Free energy of the spin-½ compass–Heisenberg model on the square lattice with two types of bond at T = 10

The infinite square lattice has a site at each integer (x,y). Sites that differ by (1,0) share a bond of type 1, and those that differ by (0,1) share a bond of type 2. Each site has Pauli matrices X, Y, Z, and H is the sum of 5 XᵢXⱼ + YᵢYⱼ + ZᵢZⱼ over bonds of type 1 and XᵢXⱼ + 5 YᵢYⱼ + ZᵢZⱼ over bonds of type 2. Bound f = −T ln tr e^(−H/T) per site.

Bounds are rounded outwards (lower ones down, upper ones up). Gaps and their scale Δ come from the printed numbers, and Δ is rounded up.

Cover the lattice with copies of a tile of N sites. The product of their Gibbs states gives Nf ≤ −T ln tr e^(−H_tile/T) + ⟨cut bonds⟩ (Gibbs–Bogoliubov). For a lower bound, put bonds related by H's symmetries in one class, and divide each coupling in the tile by the share of its class that the tiles keep. H is then the mean of that tiling's symmetric images, and as f is concave in H, Nf is at least the scaled tile's free energy.

The tile 1 = (0,0), 2 = (0,1), repeated by (1,0) and (0,2), has these levels.
even number of ↓: on ↑↑, ↓↓, [1, −4; −4, 1] gives −3, 5
odd number of ↓: on ↑↓, ↓↑, [−1, 6; 6, −1] gives −7, 5
The trace is e^(7/10) + e^(3/10) + 2e^(−1/2) ≈ 4.5767, and the cut bonds average zero, so f ≤ −7.6048. Scaling 1–2 by 4 makes the trace e^(14/5) + e^(6/5) + 2e^(−2) ≈ 20.0354, so f ≥ −14.9876.

The tile 1 = (0,−1), 2 = (0,0), 3 = (0,1), repeated by (1,0) and (0,3), has these levels.
even number of ↓: on ↑↑↑, ↑↓↓, ↓↑↓, ↓↓↑, [2, −4, 0, −4; −4, 0, 6, 0; 0, 6, −2, 6; −4, 0, 6, 0] gives −5 − √33, 0, −5 + √33, 10
odd number of ↓: on ↑↑↓, ↑↓↑, ↓↑↑, ↓↓↓, [0, 6, 0, −4; 6, −2, 6, 0; 0, 6, 0, −4; −4, 0, −4, 2] gives −5 − √33, 0, −5 + √33, 10
The trace is 2e^(1.0744563) + 2 + 2e^(−0.074456) + 2e^(−1) ≈ 10.4491, so f ≤ −7.8217. Scaling 1–2, 2–3 by 3 makes the trace 2e^(3.223369) + 2 + 2e^(−0.2234) + 2e^(−3) ≈ 53.924, so f ≥ −13.2920.

The tile 1 = (0,−1), 2 = (1,−1), 3 = (0,0), 4 = (1,0), repeated by (2,0) and (0,2), has these levels.
even number of ↓: −2 − 2√73, 2 − 2√33, −4, 0 (×2), 4, 2 + 2√33, −2 + 2√73
odd number of ↓: −12 (×2), −8 (×2), 8 (×2), 12 (×2)
The trace is e^(1.91) + 2e^(6/5) + e^(0.95) + 2e^(4/5) + e^(2/5) + … ≈ 26.5631, so f ≤ −8.1988. Scaling 1–2, 1–3, 2–4, 3–4 by 2 makes the trace e^(3.82) + 2e^(12/5) + e^(1.90) + 2e^(8/5) + e^(4/5) + … ≈ 89.495, so f ≥ −11.2355.

These are the bounds from the most compact tiles found, with times that leave out that search.
N | bonds kept | f ≥ | f ≤ | time
2 | 1 of 4 | −14.9876 | −7.6048 | 0.02 s
3 | 2 of 6 | −13.2920 | −7.8217 | 0.01 s
4 | 4 of 8 | −11.2355 | −8.1988 | 0.01 s
6 | 7 of 12 | −10.7299 | −8.3946 | 0.02 s
8 | 10 of 16 | −10.5295 | −8.4929 | 0.05 s
9 | 12 of 18 | −10.3217 | −8.5843 | 0.1 s

Now order the sites by y, then x. Give each a shield, a few earlier sites, and let h be its bonds to earlier sites. By strong subadditivity, f is at least the mean over sites of ⟨h⟩ − T[S(site and shield) − S(shield)]. Each term alone is at least −T ln λmax(R), where R is e^(−h/T) traced over the site.
(0,0) has the earlier neighbours (−1,0), (0,−1), and R has eigenvalues 2.308, 2.621 (×2), 2.818. Its shield then grows by (1,−1), (2,−1), (3,−1), (−2,0).
So −10 ln(2.818) gives f ≥ −10.37. The Markov entropy decomposition instead minimizes that mean over density matrices that agree wherever their images under H's symmetries overlap, with shields grown to k sites. Its gap to the best tiling's f ≤ −8.5843 is given relative to Δ = 2.55, the most that the best lower bound lets f lie below −T ln 2.
k | unknown averages | f ≥ | gap/Δ | time
2 | 5 | −9.7957 | 48% | 0.03 s
3 | 23 | −9.5258 | 37% | 0.04 s
4 | 107 | −9.5106 | 36% | 0.2 s
5 | 473 | −9.5003 | 36% | 2 s
6 | 1589 | −9.4813 | 35% | 110 s

These are some uncertified averages in the density matrices that attain those bounds, with a dash where none of them holds the sites.
average | k = 2 | k = 3 | k = 6
⟨XX⟩ on (0,0), (1,0) | −0.445 | −0.425 | −0.418
⟨YY⟩ on (0,0), (1,0) | −0.326 | −0.207 | −0.170
⟨ZZ⟩ on (0,0), (1,0) | −0.162 | −0.137 | −0.125
⟨XX⟩ on (0,0), (1,−1) | 0.436 | 0.157 | 0.106
⟨XX⟩ on (−1,0), (1,−1) | – | −0.267 | −0.105

With translations as the only lattice symmetry, k = 4 gives −9.5261. For comparison, the high-temperature series −T ln 2 − 27T⁻¹ − 10T⁻² + (1079/2)T⁻³ is no bound. It is set beside the bounds on f here.
T | k = 4 ≥ | tiles ≤ | series
40 | −28.404 | −28.176 | −28.399
20 | −15.207 | −14.748 | −15.171
10 | −9.511 | −8.584 | −9.192
5 | −7.936 | −6.196 | −4.950
5/2 | −8.027 | −5.527 | 20.395